Exactly solvable pieces for the spin-2 Heisenberg model on a four-coordinated tetragonal net, J = (2/3, 1)

Spins 2 sit on an infinite four-coordinated tetragonal net. Its 3D cell has eight sites (A1 to A8), and A5(0,0,−1) is A5 shifted by (0,0,−1) cells. Each cell's 16 bonds form two symmetry classes:
class 1, J₁ = 2/3: A1–A2, A1–A5(0,0,−1), A2–A8, A3–A4, A3–A6, A4–A7(0,0,1), A5–A8, A6–A7 (making chains)
class 2, J₂ = 1: A1–A3, A1–A3(0,−1,−1), A2–A6(0,−1,0), A2–A6(1,−1,−1), A4–A5, A4–A5(−1,0,0), A7–A8(−1,0,0), A7–A8(−1,1,0) (making chains)
H = Σ J Sᵢ·Sⱼ counts each bond once, with ħ = 1. Bound the ground-state energy per site, e.

Decimal bounds are rounded outwards (lower ones down, upper ones up). Gaps and percentages come from the printed numbers.

Let cₖ be the mean of ⟨S·S⟩ over class k. The classes have 1 and 1 bonds per site, so e = (2/3)c₁ + c₂. An operator inequality on a small piece, averaged over its symmetry copies, constrains c₁ and c₂ in any state. Minimizing e under such constraints gives a lower bound. A piece's sites are numbered as listed, and a sum of spins shares its letter with its quantum number.

Single bonds allow −6 ≤ c₁, c₂ ≤ 4, so e ≥ −10, with the optimum c = (−6, −6).

Stars.
(a) On the three-arm star {A1, A2, A3, A3(0,−1,−1)}, K = S₂+S₃+S₄ and T = S₁+K give S₁·K = (1/2)T(T+1) − (1/2)K(K+1) − 3, with minimum −14 at (K, T) = (6, 4) (next −12 at (5, 3), then −10 at (4, 2)). Its bonds 1–2 (class 1) and 1–3, 1–4 (class 2) give c₁ + 2c₂ ≥ −14, which the last optimum's −18 violates.
(b) On the four-arm star {A1, A2, A3, A5(0,0,−1), A3(0,−1,−1)}, K = S₂+S₃+S₄+S₅ and T = S₁+K give S₁·K = (1/2)T(T+1) − (1/2)K(K+1) − 3, with minimum −18 at (K, T) = (8, 6) (next −16 at (7, 5), then −14 at (6, 4)). Its bonds 1–2, 1–4 (class 1) and 1–3, 1–5 (class 2) give 2c₁ + 2c₂ ≥ −18, which the last optimum's −24 violates.
By (a) and (b), e = (1/3)(c₁ + 2c₂) + (1/6)(2c₁ + 2c₂) ≥ −14/3 − 3 = −23/3, now at c = (−4, −5).

Trial states give upper bounds.
Put A2, A3, A5 and A7 down and A1, A4, A6 and A8 up in every cell. Then 8 of 8 and 8 of 8 bonds are antiparallel, so c = (−4, −4) and e ≤ −20/3 < −6.6666.
On each antiparallel bond, with i up and j down, now apply exp(−2iθ SˣᵢSʸⱼ), and write s = sin θ, u = cos θ. These gates commute, and a partner of spin S shortens a site's mean spin by u^(2S). Summing 2S over a site's partners gives m = 16. With g = uᵐ⁻¹, a gated bond's ⟨S·S⟩ is multiplied by gᵢgⱼ + s(gᵢ + gⱼ):
  c₁ = −4u³⁰ − 8su¹⁵
  c₂ = −4u³⁰ − 8su¹⁵
At s = 0.06, c ≈ (−4.25655, −4.25655) and e ≤ −7.0942.

Each row keeps the pieces above it, except in the last column. Gaps run from the exact fractions above to the −7.0942 of the gated state, relative to its magnitude.
pieces added | inequalities kept for these pieces (the strongest for each left side) | e ≥ | gap | e ≥ from these and single bonds
single bonds | 4 | −10.0000 | 41% | −10.0000
stars | 5 | −7.6667 | 8.1% | −7.6667
Of the inequalities kept in all rows together, three aren't printed above, as no bound in the table needs them.

So −7.6667 ≤ e ≤ −7.0942. The gated state leaves slack 1.2304 in (a) and 0.9738 in (b). Multiplied by 1/3 and 1/6, that is 72% and 28% of the gap of 0.5725. With e ≤ −7.0942, the inequalities above force −5.718 ≤ c₁ ≤ −1.641; c₂ ≤ −3.282.

Varying J₁ alone also uses:
  2c₂ ≥ −10, from equal weights on the two-arm star {A1, A3, A3(0,−1,−1)}
  2c₁ + c₂ ≥ −14, from equal weights on the three-arm star {A1, A2, A3, A5(0,0,−1)}
The bound is then a broken line:
J₁ | optimal c | e ≥
0 to 1 | (−4, −5) | −5 − 4J₁
1 to 2 | (−5, −4) | −4 − 5J₁